The mixture A₆B₂ in a three-dimensional trap, with Gaussian forces

Six bosons A of mass 4 and two bosons B of mass 1 move in ℝ³, each with p²/2m + ½mx² (ħ = ω = 1). A pair at distance r has V = −0.2 exp(−r²) for AA, V = 0.2 exp(−r²) for AB and V = 0.2 exp(−r²) for BB. E is the ground-state energy.

Bounds, including those on the pairs' levels, are rounded outwards (lower ones down, upper ones up). The gap and percentages come from the printed numbers.

The total mass is 24 + 2 = 26. Post's identity makes H − 3/2 a sum of pair terms ½wp² + ½kr² + V, with k = mm′/26 and w = (m + m′)²/(26mm′). Bazley's projection certifies their levels.
pair | number | k | w | √(wk) | first order | level ≥
AA | 15 | 8/13 | 2/13 | 0.30769 | 0.4615 − 0.1089 | 0.3493
AB | 12 | 2/13 | 25/104 | 0.1923 | 0.2885 + 0.0593 | 0.3425
BB | 1 | 1/26 | 2/13 | 0.07692 | 0.1154 + 0.0385 | 0.1458
So E ≥ 1.5 + 15 × 0.3493 + 12 × 0.3425 + 0.1458 = 10.9953.

The internal kinetic energy of A₆ and B₂ can be reshared, since any normalized mix of pᵢ − P/N, pⱼ − P′/N′ and two species' relative momentum is conjugate to r, with P and P′ their total momenta. A share s from N bosons of total mass M gives like pairs w = 4s/M, and n unlike pairs √w = Σ√(s(N − 1)²/Mn) + √((M + M′)²/26MM′n). A gives 0.954 (was 12/13) to AA and 0.046 (was 1/13) to AB; B gives 0.934 (was 12/13) to AB and 0.066 (was 1/13) to BB (0.28 s to optimize).
pair | w, rounded down | √(wk) | first order | level ≥
AA | 0.954 × 1/6 ≥ 0.15900 | 0.3128 | 0.4692 − 0.1080 | 0.3579
AB | [√(0.046 × 25/288) + √(0.934 × 1/24) + √(13/288)]² ≥ 0.22365 | 0.18549 | 0.2782 + 0.0611 | 0.3338
BB | 0.066 × 2 ≥ 0.13200 | 0.07125 | 0.1069 + 0.0415 | 0.1391
Now E ≥ 1.5 + 15 × 0.3579 + 12 × 0.3338 + 0.1391 = 11.0132.

From above take exp(−½Σar²), with a = 0.69 for AA, 0.13 for AB and 0.028 for BB. A pair has ⟨r²⟩ = (3/2)R and ⟨exp(−r²)⟩ = (1 + R)^(−3/2), where R is its resistance in a network of conductances a. Modes within A have stiffness 6 × 0.69 + 2 × 0.13 = 4.4 and within B have stiffness 6 × 0.13 + 2 × 0.028 = 0.836. Energies are rounded up.
pair | R | (3/4)a(1/m + 1/m′) | (3/4)kR | ⟨V⟩ | all such pairs
AA | 2/4.4 ≈ 0.4545455 | 0.258750 | 0.209791 | −0.114008 | 5.317995
AB | (5/6)/4.4 + (1/2)/0.836 + 1/1.560 ≈ 1.428506 | 0.121875 | 0.164828 | 0.052848 | 4.074612
BB | 2/0.836 ≈ 2.39234 | 0.042000 | 0.069010 | 0.032010 | 0.143020
With the centre of mass, E ≤ 11.0357.

So 11.0132 ≤ E ≤ 11.0357. The gap 0.0225 is 0.95% of the trial state's Σ|⟨V⟩| = 2.38, and resharing closed 44% of Post's. Gaussians of the unrounded widths overshoot the reshared levels by totals of 0.0035 for AA, 0.0156 for AB and 0.0033 for BB, leaving 0.0001 for the trial state's extra kinetic energy and rounding. Attraction wins, as E is below the free 12.

Changing only AB gives:
V for AB | A's share to AB | Post | reshared | upper
−0.2 exp(−r²) | 0.086 | 9.570 | 9.580 | 9.604
0.1 exp(−r²) | 0.053 | 10.685 | 10.697 | 10.709
0.4 exp(−r²) | 0.036 | 11.528 | 11.559 | 11.637